A donor beside a square quantum well in a magnetic field

An electron between hard walls at z = 0 and 0.75 has H = ½(p + A)² − 1/r, with r measured from z = −0.1875 on the axis, and A = 0.25(−y, x), in effective atomic units. In the continuum, enclose E, the lowest level with L_z = 0, measured from (8/9)π² + 0.25.

Bounds are rounded outwards (lower ones down, upper ones up), with the costs Δ rounded down, and θ and the lowest K up. Percentages come from the printed bounds, and the one after “at most” is rounded up.

With ρ the distance in the plane, 1/r ≤ 1/ρ, and dropping the diamagnetic term gives the two-dimensional level n = 1/2, E ≥ −2 − 0.25, the last term being B(L_z − 1)/2.

Subband n is sin(nπz/0.75). The next six subbands, 2, 3, 4, 5, 6 and 7, cost 3, 8, 15, 24, 35 and 48 times (8/9)π² more than the lowest, or at least Δ = 26.3, 70.1, 131, 210, 307 and 421. Hydrogen's ground state and the diamagnetic inequality give ⟨1/r⟩ ≤ √(2⟨K⟩) for the whole kinetic energy K. The ratio of that bound to K's excess over the threshold falls as K grows. So in the higher subbands it is greatest at their lowest K, about 35.4, where it's √70.8/26.3 ≤ θ = 0.32. So 0.68Δ is left after the attraction. Let V(ρ) be the elements of 1/r from the lowest subband, with V₁ the diagonal one. Keeping that subband alone, the planar well of depth V₁ bounds E from above. Completing a square with each higher subband's remaining cost gives the deeper well W = V₁ + ΣV²/(0.68Δ), which bounds it from below. The table shows three of the V. Its W sums five, unrounded, and charges the rest of the variance to the sixth Δ.
ρ | 1/ρ | V₁ | V to 2 | V to 3 | V to 4 | variance of 1/r | W | 0.42/ρ + 0.512 + 0.03125ρ²
0.03 | 33.3 | 1.90 | 0.49 | 0.15 | 0.089 | 0.28 | 1.91 | 14.5
0.05 | 20.0 | 1.89 | 0.49 | 0.15 | 0.086 | 0.27 | 1.90 | 8.91
0.08 | 12.5 | 1.87 | 0.48 | 0.14 | 0.081 | 0.26 | 1.89 | 5.76
0.1 | 10.0 | 1.86 | 0.46 | 0.13 | 0.077 | 0.24 | 1.87 | 4.71
0.2 | 5.00 | 1.75 | 0.39 | 0.093 | 0.052 | 0.16 | 1.76 | 2.61
0.4 | 2.50 | 1.48 | 0.23 | 0.030 | 0.019 | 0.056 | 1.48 | 1.57
0.6 | 1.67 | 1.22 | 0.13 | 0.0061 | 0.0086 | 0.018 | 1.22 | 1.22
1 | 1.00 | 0.870 | 0.049 | −0.0022 | 0.0030 | 0.0024 | 0.870 | 0.963
2 | 0.500 | 0.481 | 0.0084 | −9.2e-4 | 6.0e-4 | 7.1e-5 | 0.481 | 0.847
3 | 0.333 | 0.327 | 0.0027 | −3.4e-4 | 2.0e-4 | 7.2e-6 | 0.327 | 0.933
The last column is proved to exceed W, so E ≥ −0.25 − 0.512 − 0.42²/(2·0.5²) ≥ −1.115. The mean squared separation along z is 0.5625·(31/48 − 0.5/π²) ≈ 0.3348, so far out V₁ ≈ 1/ρ − 0.167/ρ³.

Fine staircases put V₁'s level between −0.81717 and −0.81544, so E ≤ −0.81544. All the V² add up to the variance of 1/r in the lowest subband, so W's sum can stop after a few terms, with the remainder charged to the next Δ:
terms | next Δ | lower | gap/binding | seconds
0 | 26.3 | −0.81841 | 0.36% | 0.6
1 | 70.1 | −0.81837 | 0.36% | 0.6
2 | 131 | −0.81837 | 0.36% | 0.6
3 | 210 | −0.81837 | 0.36% | 0.6
5 | 421 | −0.81837 | 0.36% | 0.6
So one subband misses at most 0.36% of the binding energy, which is taken at the upper bound. The staircases' own error is 59% of the last gap.

The one-subband state has ⟨ρ⟩ ≈ 1.09 and ⟨V₁⟩ ≈ 0.948, and ⟨V²⟩/Δ is 0.021/26.3 ≈ 8.0e-4 for 2, 8.1e-4/70.1 ≈ 1.2e-5 for 3, 2.8e-4/131 ≈ 2.1e-6 for 4, 4.5e-5/210 ≈ 2.1e-7 for 5 and 2.6e-5/307 ≈ 8.5e-8 for 6 (uncertified).

Scaling the whole geometry, with each E measured from its own subband:
width | θ | lower | upper | gap/binding
0.225 | 0.096 | −1.31222 | −1.31056 | 0.13%
0.45 | 0.2 | −1.02170 | −1.01951 | 0.21%
0.6 | 0.26 | −0.90520 | −0.90265 | 0.28%
0.75 | 0.32 | −0.81837 | −0.81544 | 0.36%
0.9 | 0.39 | −0.75028 | −0.74687 | 0.46%